Width of the third band of the optical superlattice 2.5 cos 4x − 3 cos 6x

An atom on the infinite line has H = −d²/dx² + V with V = 2.5 cos 4x − 3 cos 6x, of period π, in recoil units. Bound the width of band 3, counting the lowest as 1.

Bounds are rounded outwards (lower ones down, upper ones up). Percentages, and bounds on the width for this V, come from the printed numbers.

V is even, so by Floquet theory gap n lies between the levels aₙ and bₙ that grow out of cos nx and sin nx. Band 3 runs from max(a₂, b₂) to min(a₃, b₃), and bounding all four as below shows that these are a₂ and a₃. Subdividing the period proves V ≥ v = −4.54, against −5.5 from the amplitudes alone.

a₂ is the second level among 1, cos 2x, cos 4x, …, where
V × 1 = 2.5 cos 4x − 3 cos 6x
V cos 2x = 1.25 cos 2x − 1.5 cos 4x + 1.25 cos 6x − 1.5 cos 8x
V cos 4x = 1.25 − 1.5 cos 2x + 1.25 cos 8x − 1.5 cos 10x
Twice the mean of f(H − E)g, for f and g up to cos 4x, is the matrix

  [−2E, 0, 2.5]
  [0, 5.25 − E, −1.5]
  [2.5, −1.5, 16 − E]

At E = 5.06 its pivots in Gaussian elimination (exact in sign) are −10.1, 0.190 and −0.285. As two are negative, min–max gives a₂ < 5.06. On the omitted waves H − E ≥ q² + v − E, where q ≥ 6 is the wave number. So the Schur complement is at least the matrix minus Σ uuᵀ/(q² + v − E), with u each wave's column of couplings. For the lower bound take E = 4.97:

omitted | u | denominator
cos 6x | (−3, 1.25, 0) | 36 − 4.54 − 4.97 = 26.49
cos 8x | (0, −1.5, 1.25) | 64 − 4.54 − 4.97 = 54.49
cos 10x | (0, 0, −1.5) | 100 − 4.54 − 4.97 = 90.49

The entries that change are
(1, 1): −9.94 − 9/26.49 ≈ −10.27975
(1, 2): 0 + 3.75/26.49 ≈ 0.14156
(2, 2): 0.28 − 1.5625/26.49 − 2.25/54.49 ≈ 0.17972
(2, 3): −1.5 + 1.875/54.49 ≈ −1.46559
(3, 3): 11.03 − 1.5625/54.49 − 2.25/90.49 ≈ 10.97646

The pivots become −10.3, 0.182 and 0.310. As only one is negative, a₂ ≥ 4.97.

a₃ is the second level among cos x, cos 3x, cos 5x, …, where
V cos x = 1.25 cos 3x − 0.25 cos 5x − 1.5 cos 7x
V cos 3x = 1.25 cos x − 1.5 cos 3x + 1.25 cos 7x − 1.5 cos 9x
V cos 5x = −0.25 cos x + 1.25 cos 9x − 1.5 cos 11x
Up to cos 5x the matrix is

  [1 − E, 1.25, −0.25]
  [1.25, 7.5 − E, 0]
  [−0.25, 0, 25 − E]

At E = 7.74 its pivots are −6.74, −0.00818 and 17.5. As two are negative, a₃ < 7.74. For the lower bound take E = 7.67:

omitted | u | denominator
cos 7x | (−1.5, 1.25, 0) | 49 − 4.54 − 7.67 = 36.79
cos 9x | (0, −1.5, 1.25) | 81 − 4.54 − 7.67 = 68.79
cos 11x | (0, 0, −1.5) | 121 − 4.54 − 7.67 = 108.79

The entries that change are
(1, 1): −6.67 − 2.25/36.79 ≈ −6.731158
(1, 2): 1.25 + 1.875/36.79 ≈ 1.300965
(2, 2): −0.17 − 1.5625/36.79 − 2.25/68.79 ≈ −0.245179
(2, 3): 0 + 1.875/68.79 ≈ 0.027257
(3, 3): 17.33 − 1.5625/68.79 − 2.25/108.79 ≈ 17.286604

The pivots become −6.73, 0.00627 and 17.2. As only one is negative, a₃ ≥ 7.67.

So 2.61 ≤ a₃ − a₂ ≤ 2.77. With other numbers of waves in each sector:

waves | a₂ | a₃ | uncertainty/width | time
2 | [4.85, 5.26] | [7.675, 7.733] | 17% | 3 ms
3 | [4.974, 5.056] | [7.676, 7.732] | 5.1% | 3 ms
4 | [4.981, 5.015] | [7.678, 7.711] | 2.5% | 3 ms
5 | [4.98380, 4.98445] | [7.680577, 7.680613] | 0.025% | 2 ms
6 | [4.983834, 4.983890] | [7.680577, 7.680605] | 0.0031% | 2 ms
7 | [4.9838360, 4.9838413] | [7.6805781, 7.6805824] | 0.00036% | 2 ms

The width therefore lies in [2.6967368, 2.6967464], about 54% of the free value 9 − 4.

A band's Wannier function is centred on x = 0 if its two edges have the same parity, and on π/2 otherwise (Kohn, Zak). Certified with up to 24 waves, and rounded outwards:

band | bottom | top | centre
1 | a₀ ≥ −0.33 | b₁ ≤ 0.50 | π/2
2 | a₁ ≥ 0.70 | b₂ ≤ 2.50 | π/2
3 | a₂ ≥ 4.98 | a₃ ≤ 7.69 | 0
4 | b₃ ≥ 10.57 | b₄ ≤ 16.12 | 0
5 | a₄ ≥ 16.31 | a₅ ≤ 24.96 | 0

Changing one amplitude:

amplitude of cos 6x | width of band 3
3 | [2.69, 2.70]
0 | [3.95, 3.96]
−1.5 | [3.27, 3.28]
−3 | [2.69, 2.70]
−6 | [1.79, 1.80]
−9 | [1.17, 1.18]